Is there a bond in the 3pσ state of BeLi⁶⁺?

An electron in ℝ³ has H = −½Δ − 4/r_A − 3/r_B in atomic units, with A and B fixed R apart. In ξ = (r_A+r_B)/R and η = (r_B−r_A)/R, the level that becomes 3p in the united atom, 3pσ, has axial angular momentum m = 0, one node in ξ and one node in η. With its energy E(R), does W = E + 12/R have a well, or dip under its limit at infinite R?

Bounds are rounded outwards (lower ones down, upper ones up), with distances after "good to" rounded up. The percentage and the limit on t come from the printed numbers, and are rounded down.

2sσ and 3pσ never cross, so at large R they end at −2 (n = 2 on A) and −9/8 (n = 2 on B), 3pσ with parabolic numbers n₁ = 1, n₂ = 0. There W ≈ −9/8 + 8/R + 4/R² − 8/(3R³) (uncertified), which repels at long range through the charges 4 and 2 of the fragments.

With E = −2p²/R², 2r_Ar_B(H−E) is the sum of X = −∂(ξ²−1)∂ + p²(ξ²−1) − 7Rξ on ξ > 1 and Y = −∂(1−η²)∂ + p²(1−η²) − Rη on |η| < 1. X's second eigenvalue α and Y's second β grow with p and cancel at the level, so 3pσ lies above a trial energy exactly when α + β > 0 there. On Laguerre and Legendre series, X and Y are diagonal plus a sum of squares. Dropping the squares beyond a cut gives exact floors under α and β, and zeroing the coefficients beyond it gives ceilings. At R = 60, cuts at N Laguerre and L Legendre terms give:
N | L | W ≥ | W ≤ | above −9/8?
3 | 11 | −1.731 | −0.878 | undecided
3 | 13 | −1.240 | −0.940 | undecided
3 | 15 | −1.067 | −0.971 | yes
3 | 17 | −1.013 | −0.984 | yes
3 | 19 | −0.996 | −0.989 | yes
3 | 21 | −0.992 | −0.990 | yes

By the virial theorem the product RE falls as R grows, with slope −⟨−½Δ⟩. So a floor under E at R keeps W ≥ −9/8 inwards as far as (RE + 12)/(−9/8). From R = 60:
E(60) ≥ −1.2, so RW ≥ 60×(−1.2) + 12 = −60, good to 53.4.
E(53.4) ≥ −1.2, so RW ≥ 53.4×(−1.2) + 12 = −52.08, good to 46.3.
E(46.3) ≥ −1.21, so RW ≥ 46.3×(−1.21) + 12 = −44.023, good to 39.2.
E(39.2) ≥ −1.23, so RW ≥ 39.2×(−1.23) + 12 = −36.216, good to 32.2.
E(32.2) ≥ −1.25, so RW ≥ 32.2×(−1.25) + 12 = −28.25, good to 25.2.
E(25.2) ≥ −1.28, so RW ≥ 25.2×(−1.28) + 12 = −20.256, good to 18.1.
E(18.1) ≥ −1.34, so RW ≥ 18.1×(−1.34) + 12 = −12.254, good to 10.9.
E(10.9) ≥ −1.47, so RW ≥ 10.9×(−1.47) + 12 = −4.023, good to 3.6.
E(3.6) ≥ −2.02, so RW ≥ 3.6×(−2.02) + 12 = 4.728, which isn't negative.
These 9 steps (70 ms) prove W ≥ −9/8 for all R ≤ 60. They exclude neither a well above −9/8 nor one beyond 60. The 8/R alone would allow steps of 8/(9/8) ≈ 7.11; the first is 6.6, and the shortest but the last 6.6.

At R = 60, E ≤ −1.1905 lies at least 0.0655 under −9/8, which is at least 32.7% of the repulsion 12/60. Multiplying both charges by t and dividing R by t multiplies E by t² and the repulsion by t³, so 3pσ would dip under its limit for t < 0.327.